The low levels of Li₄H¹²⁺ as a piece of the body-centred cubic lattice

Nuclei 1–5, of charges 3, 3, 1, 3, 3, are fixed at (0,0,1), (0,2,1), (1,1,0), (2,0,1) and (2,2,1), in units of 0.8/√3. An electron in ℝ³, at distances r₁, …, r₅ from them, has H = −½Δ − 3/r₁ − 3/r₂ − 1/r₃ − 3/r₄ − 3/r₅ in atomic units. Which levels lie below −6.48, and in what order?

Bounds are rounded outwards (lower ones down, upper ones up). Gaps come from the printed bounds.

The point group C₄v makes the sites within {1,2,4,5} equivalent. Its 5 symmetry sectors are named here by a function that belongs to each, about the centroid, (s) being the invariant one and φ the azimuth; (x,y) is 2-fold. The second level of (s) is called 2(s). One s orbital on each of the 5 sites spans 2×(s), (x,y) and (xy), and the 15 p orbitals span 3×(s), 4×(x,y), 2×(xy), (x²−y²) and (sin 4φ).

The table gives the distances Rᵢⱼ and, from their unrounded values, the potential of the other charges Zⱼ and ⟨H⟩ (rounded up) in each nucleus's own 1s orbital.
site | to 1 | to 2 | to 3 | to 4 | to 5 | Σ Zⱼ/Rᵢⱼ | 1s energy
1 | 0 | 0.924 | 0.8 | 0.924 | 1.31 | 10.0 | −14.4
3 | 0.8 | 0.8 | 0 | 0.8 | 0.8 | 15.0 | −10.0

By Birman–Schwinger, the levels below −(3.6)²/2 are as many as the eigenvalues above 3.6 of Σ ZᵢPᵢₙ/n, where Zᵢ is site i's charge and Pᵢₙ projects on its shell n of Sturmians (hydrogen orbitals with exponent 3.6) in the inner product of −½Δ + 6.48. Past shell N, replacing 1/n by 0 can only lower that count, and by 1/(N+1) only raise it. The larger count is finite once 13/(N+1) < 3.6, from N = 3 on. Interval arithmetic gives these numbers of levels in each sector, and of states in all:
N | (s) | (x,y) | (xy) | (x²−y²) | others | states | time
2 | ≥1 | ≥1 | ≥0 | ≥0 | ≥0 | ≥3 | 6 ms
3 | 2–7 | 1–5 | 0–3 | 0–3 | 0–1 | 4–24 | 10 ms
4 | 4 | 1–4 | 1–2 | 1 | 0 | 8–15 | 20 ms
6 | 4 | 3 | 1 | 1 | 0 | 12 | 30 ms
So exactly 12 states, not counting spin, lie below −6.48.

Moving the exponent from 3.6 until a count changes encloses each level E.
level | N=4 (80 ms) | N=8 (0.3 s) | N=13 (3.0 s) | functions | last gap/(−E)
1(s) | [−17.16, −16.21] | [−16.85, −16.72] | [−16.815, −16.784] | 607 | 0.2%
2(s) | [−10.80, −10.11] | [−10.654, −10.624] | [−10.6450, −10.6378] | 607 | 0.07%
3(s) | [−9.40, −7.62] | [−8.943, −8.865] | [−8.922, −8.905] | 607 | 0.2%
4(s) | [−8.20, −6.48] | [−7.68, −7.55] | [−7.635, −7.604] | 607 | 0.4%
1(x,y) | [−14.7, −12.4] | [−14.02, −13.78] | [−13.948, −13.885] | 1022 | 0.5%
2(x,y) | [−7.87, −6.27] | [−7.576, −7.544] | [−7.5690, −7.5643] | 1022 | 0.06%
3(x,y) | [−7.62, −4.98] | [−6.84, −6.70] | [−6.791, −6.759] | 1022 | 0.5%
1(xy) | [−12.9, −8.1] | [−11.62, −11.21] | [−11.50, −11.38] | 555 | 1%
1(x²−y²) | [−8.56, −6.54] | [−8.329, −8.296] | [−8.3209, −8.3153] | 464 | 0.07%
Of 27 pairs of levels in different sectors, these columns order 14, 26 and 27. N = 13 proves 1(s) < 1(x,y) < 1(xy) < 2(s) < 3(s) < 1(x²−y²) < 4(s) < 2(x,y) < 3(x,y).

The first excitation, to 1(x,y), costs between 2.83 and 2.93.

With all lengths times 2, N = 13 gives 1(s) in [−10.06, −9.90], 1(x,y) in [−9.67, −9.45], 1(xy) in [−9.40, −9.13], 2(s) in [−7.436, −7.336], 3(s) in [−6.629, −6.599], 1(x²−y²) in [−6.106, −6.095], 4(s) in [−5.356, −5.322], 2(x,y) in [−5.90, −5.79] and 3(x,y) in [−5.554, −5.530]. So on the way 4(s) crosses 2(x,y) and 4(s) crosses 3(x,y).